A spin-4 Bose gas with collision energies 6, 0, 1, 8, 4: bounds for all particle numbers

N bosons of spin f = 4 share one spatial mode, so each has 9 states. With n_F the number of pairs of total spin F = 0, 2, 4, 6, 8,
H = 6 n₀ + n₄ + 8 n₆ + 4 n₈.
Bound the ground-state energy E_N for every N, and the energy per pair e = lim 2E_N/N².

After allowing for any numerical error, bounds are rounded outwards (lower ones down, upper ones up), and the certificate's constant and x_F terms down. Gaps and percentages come from the printed numbers, and pair fractions are rounded to sum to 1.

The energy per pair is linear in the fractions x_F of pairs with each F, and any condensate bounds it from above. In one Zeeman state the x_F are squared Clebsch–Gordan coefficients, and the energies are about 4 for |4⟩, 5.867 for |3⟩, 4.074 for |2⟩, 3.443 for |1⟩ and 3.968 for |0⟩. The lowest has x = (0, 50/231, 180/1001, 7/33, 56/143). Among all superpositions of two Zeeman states, the following have the two lowest interior minima. The state √p |4⟩ + √(1 − p) |−4⟩ has at most 4 p² + 4 (1 − p)² + 3.3182 p(1 − p), which is at most 2.830 at p = 1/2. The state √p |4⟩ + √(1 − p) |−3⟩ has 4 p² + (88/15) (1 − p)² + (5036/2145) p(1 − p), which is at most 2.938 at p = 0.624. Varying all 9 amplitudes gives e ≤ 2.754, with x ≈ (0.053, 0.241, 0.177, 0.036, 0.493).

For k = 1, …, 8, the rank-k multipole's square, N + 2 Σ R_k(F) n_F with the 6j symbol R_k(F) = 9{4 4 F; 4 4 k}, isn't negative. So G_k = Σ R_k(F) x_F ≥ −1/(N − 1), which tends to 0. Minimizing over the x_F under such conditions bounds e from below. Start from e ≥ 0 at x₂ = 1, and each time impose the violated one that gains most. Bounds come from the unrounded minima.
1. G₁ = (−20 x₀ − 17 x₂ − 10 x₄ + x₆ + 16 x₈)/20 is −0.85 there. Imposing G₁ ≥ 0 gives e ≥ 2.060, at x₂ = 16/33 and x₈ = 17/33. In its place, G₄ (which was −0.15) would give 0.779, G₆ (which was −0.51) would give 0.587 and G₃ (which was −0.22) would give 0.313.
2. G₄ = (2002 x₀ − 299 x₂ − 467 x₄ + 721 x₆ + 196 x₈)/2002 is −2/91 there. Imposing G₄ ≥ 0 gives e ≥ 2.179, at x₀ ≈ 0.019, x₂ ≈ 0.464 and x₈ ≈ 0.517. In its place, G₆ (which was −0.25) would give 2.109.
3. G₆ = (2860 x₀ − 1469 x₂ + 1030 x₄ + 601 x₆ + 16 x₈)/2860 is −0.22 there. Imposing G₆ ≥ 0 gives e ≥ 2.384, at x₀ ≈ 0.045, x₂ ≈ 0.255, x₄ ≈ 0.229 and x₈ ≈ 0.471.
All 8 now hold. As Σ x_F = 1,
6 x₀ + x₄ + 8 x₆ + 4 x₈ ≥ 2.3843 + 1.502 G₁ + 4.174 G₄ + 0.9437 G₆ + 3.839 x₆,
so for every N, 2.3843 N(N − 1) − 6.6197 N ≤ 2E_N ≤ 2.754 N(N − 1). This certificate is rounded.

Unrounded, the best condensate has G₁ ≈ 0.051, G₂ ≈ 0.40, G₃ ≈ 0.099, G₄ ≈ 0.037, G₅ ≈ 0.029, G₆ ≈ 0.0033, G₇ ≈ 0.080, G₈ ≈ 0.19. With its energy rounded up to 2.754, the excess of 0.3697 over 2.3843 comes from the certificate's terms (multiplier times value in the unrounded state), led by 4.174·0.0366 for G₄ (41%), 3.839·0.0359 for x₆ (37%) and 1.502·0.0506 for G₁ (21%).

Any q of the bosons have at least the q-particle ground energy, so that energy per pair also bounds e. It can be taken for the plain H, or after subtracting the best multiples of the G_k.
q | levels | e ≥, plain | e ≥, with G_k | gap | time
2 | 5 | 0.000 | 2.384 | 26% | <1 ms
3 | 13 | 0.999 | 2.386 | 26% | 0.1 s
4 | 33 | 1.793 | 2.430 | 23% | 0.3 s
6 | 151 | 2.185 | 2.471 | 20% | 0.5 s
8 | 526 | 2.352 | 2.496 | 18% | 2 s
Gaps are shares of 187/45 − 2.754, the gain over the mean pair energy. So 2.496 ≤ e ≤ 2.754, with the lower bound from the row q = 8, whose own certificate isn't printed. With the energy capped at that upper bound, the linear program proves that the optimal condensate has 0.010 ≤ x₀ ≤ 0.107 and a spin per boson, √(20 G₁), of at most 2.22.

At finite N, the bounds on E_N are:
N | ≥ (same certificate) | ≥ (linear program at this N) | ≤ (diagonalization) | ≤ (condensate)
6 | 15.9 | 23.9 | 32.8 | 41.4
8 | 40.2 | 48.8 | 65.9 | 77.2
9 | 56.0 | 64.4 | 86.8 | 99.2
12 | 117.6 | 123.8 | 165.0 | 181.8
16 | 233.1 | 233.2 | 308.1 | 330.5